Size consistency of a 2-RDM bound: the π electrons of sulfine with its C–S bond stretched to 1.85 Å, far from 2 electrons in 2 orbitals of cyclopropenone with its O–C2 bond stretched to 1.80 Å

A. Sulfine (CH₂OS, SMILES C=S=O), with its C–S bond stretched from 1.63 to 1.85 Å. Bond lengths in Å: S–O 1.46. We keep 4 electrons in 3 localized RHF/cc-pVDZ orbitals, and freeze the other 28. Filled in the mean field: 1 = p(O), 2 = π(C–S). Empty: 3 = π*(C–S–O).

B. Cyclopropenone (C₃H₂O, SMILES O=C1C=C1, with its heavy atoms numbered from the left), with its O–C2 bond stretched from 1.19 to 1.80 Å. We keep 2 electrons in 2 localized RHF/6-31G orbitals, and freeze the other 26. Filled in the mean field: 4 = p(O). Empty: 5 = σ*(O–C2).

H = Σ h_pq E_pq + ½ Σ (pq|rs)(E_pq E_rs − δ_qr E_ps), where E_pq = a_p†a_q + b_p†b_q, and a and b annihilate up and down electrons. Our bounds are for this finite model, defined by these rounded integrals, with h_pq = h_qp, (pq|rs) = (qp|rs) = (rs|pq) and all others zero. All energies are in millihartree.
h11 = −1631, h22 = −1337, h33 = −1144, h44 = −1178, h55 = −967, h12 = −153, h13 = −100, h23 = 105
(11|11) = 633, (11|22) = 272, (11|33) = 324, (22|22) = 388, (22|33) = 373, (33|33) = 401, (44|44) = 762, (44|55) = 638, (55|55) = 689
(12|12) = 20, (13|13) = 77, (23|23) = 111, (45|45) = 32
(11|12) = 42, (11|13) = 140, (11|23) = −38, (22|12) = −2, (22|13) = −40, (22|23) = −10, (33|12) = −11, (33|13) = −25, (33|23) = 32
(12|13) = 18, (12|23) = −40, (13|23) = −26

A and B are so far apart that they don't interact, but we treat them as one system, with one electron removed, so N = 5. Does the error of a lower bound add over the two, and how cheaply can we bound the energy E of the lowest doublet to within 0.7, using no density matrix that covers a whole molecule? The variational 2-RDM (two-electron reduced density matrix) lower bound, or bootstrap, is a semidefinite program. Its unknowns are the one- and two-body moments (expectation values), and it minimizes ⟨H⟩ under conditions that the true state meets. The moments that it finds, the minimizer, need not be those of any state. They can be taken real, and averaged over spin rotations, the changes of orbitals' signs that leave H unchanged and a common phase of A's orbitals. For an open shell, averaging over rotations makes the program smaller but the bound weaker. We start with the sum rules ⟨N⟩ = 5, ⟨E_pq N⟩ = 5⟨E_pq⟩ and ⟨S²⟩ = ¾, and with ⟨O†O⟩ ≥ 0 for every O that removes two electrons (the P condition), adds two (Q) or moves one (G). At each step we try further conditions, going on to larger ones, up to a limit, if none gains much. We shortlist them by their results, and from that list keep the cheapest that meets the target, or else the cheapest that gains at least nine tenths as much as the best.

For orbital 1, say, α1 = a1†a1, β1 = b1†b1, α1′ = 1 − α1, n1 = E11, m1 = 2 − n1, q1 = n1 − 1, S1 is its spin, and z1, s1 and d1 project on zero, single and double occupation. A configuration lists the number of electrons in each orbital. The upper bound comes from a trial state, here the lowest doublet eigenvector, at −5155.04. Its main configurations, with their weights rounded down, are 21020 50.8%, 12020 42.1%, 11120 3.2%, 20120 1.2%, 10220 0.68%, 02120 0.55%. Numbers are computed in floating point unless they are called proved. Proved bounds are rounded outwards. Unproved energies and gains can be off by 1 in their last digit, as we round them so that they add up. Working uses the printed numbers, an expectation value given without working uses the unrounded moments, and a 0 may be a small number rounded.

The best way to share the electrons is A with 3 electrons and spin ½, at −3558.13, and B with 2 electrons and spin 0, at −1596.91. On each alone, P, Q and G leave gaps of 1.30 and 0.00, which add up to 1.30. H has no terms that link A and B, so equally good minimizers can differ in the moments that do, and a difference or violation there may cost no energy.

Step 1. P, Q and G give −5224.82, which leaves a gap of 69.78. We show a few of the moments, rounded, in units of 10⁻³. We mostly pick ones that differ a lot from the trial state's, or that a test below depends on.
moment | meaning | trial state | minimizer
m4 | holes in p(O) of B | 16 | 586
q1 | excess electrons in p(O) of A | 514 | 626
q2 | excess electrons in π(C–S) of A | 410 | 595
z4 | p(O) of B empty | 8 | 14
m4n5 | holes in p(O) of B times electrons in σ*(O–C2) of B | 33 | 325
q1m4 | excess electrons in p(O) of A times holes in p(O) of B | 8 | 406
E32² | a pair from π(C–S) of A to π*(C–S–O) of A | −108 | −366
Against the trial state, the minimizer changes the terms of H that move no electrons by −67.3. Among the others, it saves most on moving a pair from π(C–S) of A to π*(C–S–O) of A (−28.6).

From the trial state to the minimizer, A's mean number of electrons goes 3.0000 → 3.4241, its variance 0.0000 → 0.0062 and its squared spin 0.7500 → 0.4497. A's energy changes by −183.56, and B's by +113.78.

At each step we separately build a bound on each molecule's own energy, and may reserve a numbered test for one of them, even if other kinds of test promise more. To find the other numbered tests, we scan thousands of simple inequalities at the minimizer, and pick a few that it breaks, favouring short ones with a large estimated gain. For contrast, we sometimes add one that it meets.

(1) X = m4 − n5, or 2 less the electrons in molecule B, takes integer values, so X² ≥ X.
⟨X⟩ = ⟨m4 − n5⟩ = 586 − 162 = 424
⟨X²⟩ = ⟨m4 + n5 + 2 z4 + 2 d5 − 2 m4n5⟩ = 586 + 162 + 2(14) + 2(30) − 2(325) = 186
⟨½X(X − 1)⟩ = ½(186) − ½(424) = −119, which is impossible. The trial state gives 0.

(2) An odd number of electrons in π(C–S) of A and π*(C–S–O) of A leaves a net spin. With Y = 2 q1 + q2 + n3 − 2 and T = S2 − S3, Y + 2Tz is odd, so its square is at least 1, and averaging over rotations gives 3Y² + 4T² ≥ 3.
⟨Y²⟩ = ⟨9 − 8 q1 − 4 q2 − 3 n3 − 4 s1 − s2 + 2 d3 + 4 q1q2 + 4 q1n3 + 2 q2n3⟩ = 9000 − 8(626) − 4(595) − 3(204) − 4(331) − 309 + 2(93) + 4(251) + 4(−20) + 2(−88) = 301
⟨T²⟩ = ⟨¾ s2 + ¾ s3 − 2 S2·S3⟩ = ¾(309) + ¾(19) − 2(3) = 240
⟨3Y² + 4T² − 3⟩ = 3(301) + 4(240) − 3000 = −1137, which is impossible. The trial state gives 260. Mixing in 1137/1397 ≈ 81% of the trial state would repair it, so alone it can close at most that much of the gap.

(3) Let F be the part of H on molecule B.
Diagonalizing it for each number of electrons and spin that can occur there, and rounding down to eighths, shows that F is at least: (0, 0) 0, (1, ½) −1178, (2, 0) −1597, (2, 1) −1539, (3, ½) −1317, (4, 0) −351.
With X = n4 + n5 − 2, it follows that F ≥ L = −1597 − 419 X. This is a subsystem constraint.
As plain numbers, the minimizer has ⟨F⟩ = −1483.13 and ⟨X⟩ = −0.4241, so ⟨F − L⟩ = −1483.13 + 1597 + 419(−0.4241) ≈ −63.83, which is impossible. The trial state gives 0.09.

Erdahl's T1 condition is ⟨O†O + OO†⟩ ≥ 0 for any sum O of products of three annihilators. The three-body terms cancel. T2 is like T1, but for products of a creator followed by two annihilators. T2′ extends T2 by letting each of its two squares add its own single annihilators, on any of the same orbitals, to O. Braces limit O to some orbitals. Three sets in braces give the orbitals for each of O's three factors. Doublet or quartet limits O to that spin.
A condition's cost is its number of Lagrange multipliers: one for an equation or inequality, and r(r + 1)/2 for each spin block with r rows, which makes 1000 for P, Q and G. Its least eigenvalue is that of its matrix at the current minimizer, in the moments' units, with a row for each distinct product of operators. Its gain is the rise in the bound when we add it and solve again.
We usually include T1 or T2 on one whole molecule, drawn at random. To search for good orbitals for another condition, we estimate the gains of many choices, solve with up to three of the most promising, and list the best. Other candidates may just take the orbitals of a numbered test. In all we solve with 11 conditions, and list 10.
condition | cost | least eigenvalue | gain
(2) alone | 1 | – | 12.26
(1) alone | 1 | – | 66.07
(3) alone | 1 | – | 58.05
(1) for every choice of orbitals | 10 | – | 66.07
(2) for every choice of orbitals | 30 | – | 13.92
T2 on {3}†{1,2}{1,3} | 34 | −8.8 | 0.20
T2′ on {1,3}†{1}{3} | 39 | −7.9 | 0.16
T1 on {1,5}{2,4}{3,4} | 126 | −68 | 38.85
doublet T2 on {2,3}†{1,2}{1,2,3} | 136 | −12 | 0.39
T2 on {1,2,3} | 423 | −14 | 1.74
We keep (1) alone, and the gap falls to 3.71.

Step 2. The unit is now 10⁻⁴.
moment | meaning | trial state | minimizer
d3 | π*(C–S–O) of A doubly occupied | 121 | 296
m4 | holes in p(O) of B | 164 | 379
n3n5 | electrons in π*(C–S–O) of A times electrons in σ*(O–C2) of B | 12 | 343
q2n3 | excess electrons in π(C–S) of A times electrons in π*(C–S–O) of A | −210 | −530
E32² | a pair from π(C–S) of A to π*(C–S–O) of A | −1083 | −1755

A's mean number of electrons goes 3.0000 → 3.0184, its variance 0.0000 → 0.0180 and its squared spin 0.7500 → 0.6979. A's energy changes by −11.41, and B's by +7.70.

(4) Let T = S1 + S3 + S5, the spin of p(O) of A, π*(C–S–O) of A and σ*(O–C2) of B, and X = s1 − s3 − s5. If just 1 is singly occupied, X = 1 and a spin is left over, so T² ≥ ¾. Otherwise X ≤ 0. So T² ≥ ¾X.
⟨T² − ¾X⟩ = ⟨(3/2) s3 + (3/2) s5 + 2 S1·S3 + 2 S1·S5 + 2 S3·S5⟩ = (3/2)(220) + (3/2)(1) + 2(−165) + 2(14) + 2(4) = 37.5, so it holds. The trial state gives 418.

(5) This tests the amplitude for moving an electron from π(C–S) of A to π*(C–S–O) of A with the T2 operators u = b3†a1a3, v = b1†a2a3 and w = b3†a1a2, writing (u,v) for ⟨u†v + vu†⟩.
(u,u) = ⟨α1α3β3′ + α1′α3′β3⟩ = ⟨½ n3 − d3 + ⅔ S1·S3⟩ = 0
(v,v) = ⟨β1′α2α3 + β1α2′α3′⟩ = ⟨¼ + ¼ q1 − ¼ q2 − ¼ q1q2 − ¼ q1n3 + ¼ q2n3 + ⅓ S1·S2 + ⅓ S1·S3 + ⅓ S2·S3⟩ = 2445
(w,w) = ⟨α1α2β3′ + α1′α2′β3⟩ = ⟨¼ + ¼ q1 + ¼ q2 + ¼ q1q2 − ¼ q1n3 − ¼ q2n3 + ⅓ S1·S2 + ⅓ S1·S3 + ⅓ S2·S3⟩ = 4933
(u,v) = ⟨−a2†b3†b1a1⟩ = ⟨−½ E21E31⟩ = −367
(u,w) = ⟨a3†a2α1 − a3†a2β3⟩ = ⟨⅙ E32 − ½ E32n3 + ⅙ E32q1 − ⅙ E12E31⟩ = 719
(v,w) = ⟨a3†b3†b1a1⟩ = ⟨½ E31²⟩ = −485
For O = 9u + v − w, (O,O) = 81(0) + 2445 + 4933 + 18(−367) − 18(719) − 2(−485) = −11200, which is impossible. The trial state gives 1880.

(6) An odd number of electrons in molecule A leaves a net spin. With Y = q1 + q2 + n3 − 1 and T = S1 + S2 + S3, Y + 2Tz is odd, so 3Y² + 4T² ≥ 3.
⟨Y²⟩ = ⟨3 − 2 q1 − 2 q2 − n3 − s1 − s2 + 2 d3 + 2 q1q2 + 2 q1n3 + 2 q2n3⟩ = 30000 − 2(5067) − 2(4305) − 811 − 4640 − 5250 + 2(296) + 2(140) + 2(−91) + 2(−530) = 185
⟨T²⟩ = ⟨¾ s1 + ¾ s2 + ¾ s3 + 2 S1·S2 + 2 S1·S3 + 2 S2·S3⟩ = ¾(4640) + ¾(5250) + ¾(220) + 2(−153) + 2(−165) + 2(17) = 6980.5
⟨3Y² + 4T² − 3⟩ = 3(185) + 4(6980.5) − 30000 = −1523, which is impossible. The trial state gives 0.

We solve with 17 conditions, and list 10.
condition | cost | least eigenvalue | gain
(6) alone | 1 | – | 1.15
(1) for every choice of orbitals | 10 | – | 0.00
(6) for every choice of orbitals | 10 | – | 1.15
T1 on {1,2,3} | 37 | −169 | 3.68
doublet T2 on {1,2,3}†{1}{1,3} | 45 | −58 | 0.28
(5) for every choice of orbitals | 60 | – | 1.13
T2′ on {1,3} | 81 | −87 | 0.67
T2 on {1,2,3}†{1}{1,2,3} | 141 | −150 | 2.43
T2′ on {1,2}†{3}{1,2,3} | 146 | −74 | 1.87
T2 on {1,2,3} | 423 | −230 | 3.64
The last addition has cut the gain of (1) for every choice of orbitals from 66.07 to 0.00. We keep T1 on {1,2,3}, and the gap falls to 0.03.

We can ask that a few orbitals have a positive reduced density matrix, with only the electron numbers and spins that the other orbitals can complete. Its higher moments are new unknowns, shared with any other condition on those orbitals.
In place of our additions, the density matrices of {1,2,3} and {4,5} would treat each molecule exactly, cost 118 and leave 0.00. Since H conserves A's number of electrons, we could also fix it with further sum rules, and take the least of the bounds for all possible numbers. For those nearest the trial state's, P, Q and G alone then give −4200.22 for 2, −5156.59 for 3 and −5089.25 for 4.

Our two additions cost 38, and meet the target. Leaving out each addition in turn would lose 37.93 and 3.68. For comparison, P, Q and G would leave 8.66 with all of T1 at a cost of 875, or 66.85 with all of T2′ at a cost of 10455.

For the member of the multiplet with Sz = S, which S₊ annihilates, instead of the average over rotations, P, Q and G alone would cost 2795 and leave an energy gap of 54.59.

For the conditions that we kept, the Lagrange multipliers write H as a constant plus terms with nonnegative expectation values (a sum-of-squares certificate, too long to print). Rounding them and the trial state, checking in exact arithmetic and rounding the result outwards proves −5155.07 ≤ E ≤ −5155.03.
Evaluating the certificate in the trial state shows where the remaining gap is, rounded so as to add up: 0.03 in G. The other conditions have under 0.01 each.